Bounds on the magnetization curve of the spin-1 Heisenberg antiferromagnet on a 1/4-depleted square lattice, J = (1, 1, 3/4, 1/3)

Spins 1 sit on an infinite square lattice with 1/4 of its sites removed. Its 2D cell has six sites (A1 to A4, B1, B2), and A3(0,−1) is A3 shifted by (0,−1) cells. Each cell's nine bonds form four symmetry classes:
class 1, J₁ = 1: A1–A3(0,−1), A2–A4(−1,0) (making dimers)
class 2, J₂ = 1: A1–A2, A3–A4 (making dimers)
class 3, J₃ = 3/4: B1–B2 (making dimers)
class 4, J₄ = 1/3: A1–B2, A2–B1, A3–B1, A4–B2 (making three-site paths)
H = Σ J Sᵢ·Sⱼ − h Σ Sᶻᵢ counts each bond once, with ħ = 1. Bound the ground-state energy per site e at every h ≥ 0, and the field h* at which all spins become polarized.

Decimal bounds and ranges are rounded outwards (lower ends down, upper ends up). Gaps and the trial energy's size come from the rounded bounds.

Let c₁, c₂, c₃, c₄ be the mean of ⟨S·S⟩ over each class, and m that of ⟨Sᶻ⟩, which by site letter is m = (2/3)m(A) + (1/3)m(B). Then e = (1/3)c₁ + (1/3)c₂ + (1/8)c₃ + (2/9)c₄ − hm. A piece with total spin T has Tᶻ ≤ T, so any rising line under its levels, plotted against T, is an operator inequality in Tᶻ. Averaged over the piece's symmetry copies, it holds for these means in any state. S₁, S₂, … are a piece's spins as listed, and a sum of spins shares its letter with its quantum number.

The bond A1–A3(0,−1) has levels −2, −1, 1 at T = 0, 1, 2, so c₁ ≥ max[−2, 2m(A) − 2, 4m(A) − 3].
The bond A1–A2 likewise gives c₂ ≥ max[−2, 2m(A) − 2, 4m(A) − 3].
The bond B1–B2 likewise gives c₃ ≥ max[−2, 2m(B) − 2, 4m(B) − 3].
The bond A1–B2 likewise gives c₄ ≥ max[−2, m(A) + m(B) − 2, 2m(A) + 2m(B) − 3].
(a) On the three-arm star {A1, A2, B2, A3(0,−1)}, K = S₂+S₃+S₄ and T = S₁+K give S₁·K = (1/2)T(T+1) − (1/2)K(K+1) − 1. Its lowest level for each T is −2, −3, −4, −1, 3 at T = 0, 1, 2, 3, 4, and Tᶻ averages to 3m(A) + m(B). So
  c₁ + c₂ + c₄ ≥ max[−4, 9m(A) + 3m(B) − 10, 12m(A) + 4m(B) − 13].
(b) On the two-arm star {A1, A2, A3(0,−1)}, K = S₂+S₃ and T = S₁+K give S₁·K = (1/2)T(T+1) − (1/2)K(K+1) − 1. Its lowest level for each T is −2, −3, −1, 2 at T = 0, 1, 2, 3, and Tᶻ averages to 3m(A). So
  c₁ + c₂ ≥ max[−3, 6m(A) − 5, 9m(A) − 7].
(c) On the square {A1, B1, A2, B2} (opposite corners first), K = S₁+S₂, L = S₃+S₄ and T = K+L give K·L = (1/2)T(T+1) − (1/2)L(L+1) − (1/2)K(K+1). Its lowest level for each T is −6, −5, −3, 0, 4 at T = 0, 1, 2, 3, 4, and Tᶻ averages to 2m(A) + 2m(B). So
  c₂ + c₃ + 2c₄ ≥ max[−6, 2m(A) + 2m(B) − 6, 4m(A) + 4m(B) − 7, 6m(A) + 6m(B) − 9, 8m(A) + 8m(B) − 12].

Minimizing e under these, with c₁ ≤ 1, c₂ ≤ 1, c₃ ≤ 1, c₄ ≤ 1, |m(A)| ≤ 1 and |m(B)| ≤ 1, gives a broken line:
h | optimal c₁, c₂, c₃, c₄ | optimal m(A), m(B) | e ≥
0 to 3/4 | −3/2, −3/2, −2, −1 | 1/4, 0 | −53/36 − (1/6)h
3/4 to 17/12 | −3/2, −3/2, −3/2, −1 | 1/4, 1/4 | −203/144 − (1/4)h
17/12 to 3/2 | −3/2, −3/2, −1, −3/4 | 1/4, 1/2 | −31/24 − (1/3)h
3/2 to 13/6 | −3/2, −3/2, 0, −3/4 | 1/4, 3/4 | −7/6 − (5/12)h
13/6 to 8/3 | −3/2, −3/2, 1, −1/2 | 1/4, 1 | −71/72 − (1/2)h
8/3 to 14/3 | −1, −1, 1, 0 | 1/2, 1 | −13/24 − (2/3)h
above 14/3 | 1, 1, 1, 1 | 1, 1 | 73/72 − h
As e is concave in h, and its slope is at least −1, only the corners need proof, each by a positive combination of the inequalities. For example:
  h = 0: e = (1/8)c₃ + (2/9)(c₁ + c₂ + c₄) + (1/9)(c₁ + c₂) ≥ −1/4 − 8/9 − 1/3 = −53/36
  h = 3/2: e = (7/36)(c₁ − 2m(A)) + (1/12)(c₂ − 2m(A)) + (1/72)(c₃ − 4m(B)) + (5/36)(c₁ + c₂) + (1/9)(c₂ + c₃ + 2c₄ − 4m(A) − 4m(B)) ≥ −7/18 − 1/6 − 1/24 − 5/12 − 7/9 = −43/24
  h = 14/3: e = (11/18)(−m(B)) + (1/3)(c₁ − 4m(A)) + (1/3)(c₂ − 4m(A)) + (1/8)(c₃ − 4m(B)) + (2/9)(c₄ − 2m(A) − 2m(B)) ≥ −11/18 − 1 − 1 − 3/8 − 2/3 = −263/72

Trial states give upper bounds. In the cone state the spins have azimuth 0° at A1, 180° at A2, 180° at A3, 0° at A4, 0° at B1, 180° at B2 in every cell, and one polar angle θ. So e ≤ −(73/72) sin²θ + (73/72) cos²θ − h cos θ, which is least at cos θ = (18/73)h, up to 1.
State 1 has A1, A4 and B1 down and the rest up: c₁ = −1, c₂ = −1, c₃ = −1, c₄ = −1 and m = 0, so e ≤ −73/72.
State 2 has all spins up: c₁ = 1, c₂ = 1, c₃ = 1, c₄ = 1 and m = 1, so e ≤ 73/72 − h.

The pieces are added one at a time below. Gaps are relative to 1.013, the size of the trial energy at h = 0. The last column is what the inequalities allow once e is at most the trial energy, before that is rounded.
h | e ≥ from bonds | with (a) | with (b) | with (c) | e ≤ | gap | m over its saturated value
0 | −2.028 | −1.584 | −1.473 | −1.473 | −1.013 (state 1) | 45% | ≤ 0.49
1 | −2.028 | −1.692 | −1.692 | −1.660 | −1.137 (cone) | 52% | ≤ 0.69
2 | −2.125 | −2.059 | −2.059 | −2.000 | −1.507 (cone) | 49% | 0.01 to 0.81
3 | −2.542 | −2.542 | −2.542 | −2.542 | −2.123 (cone) | 41% | 0.23 to 0.92
4 | −3.209 | −3.209 | −3.209 | −3.209 | −2.986 (cone) | 22% | 0.50 to 1.00

Above h = 14/3 the lower bound equals the polarized state's energy, so h* ≤ 14/3. The cone is lower than that state up to h = 73/18. Small tilts εu, with u = −3, 3, 3, −3, −1, 1 on A1, A2, A3, A4, B1, B2, do better. As Σ(uᵢ − uⱼ)² is 72, 72, 4 and 64 by class, they change a cell's energy by ε²/2 times hΣSᵢuᵢ² − ΣJSᵢSⱼ(uᵢ − uⱼ)² = 38h − 505/3, which is negative for h < 505/114. So 4.429 ≤ h* ≤ 4.667.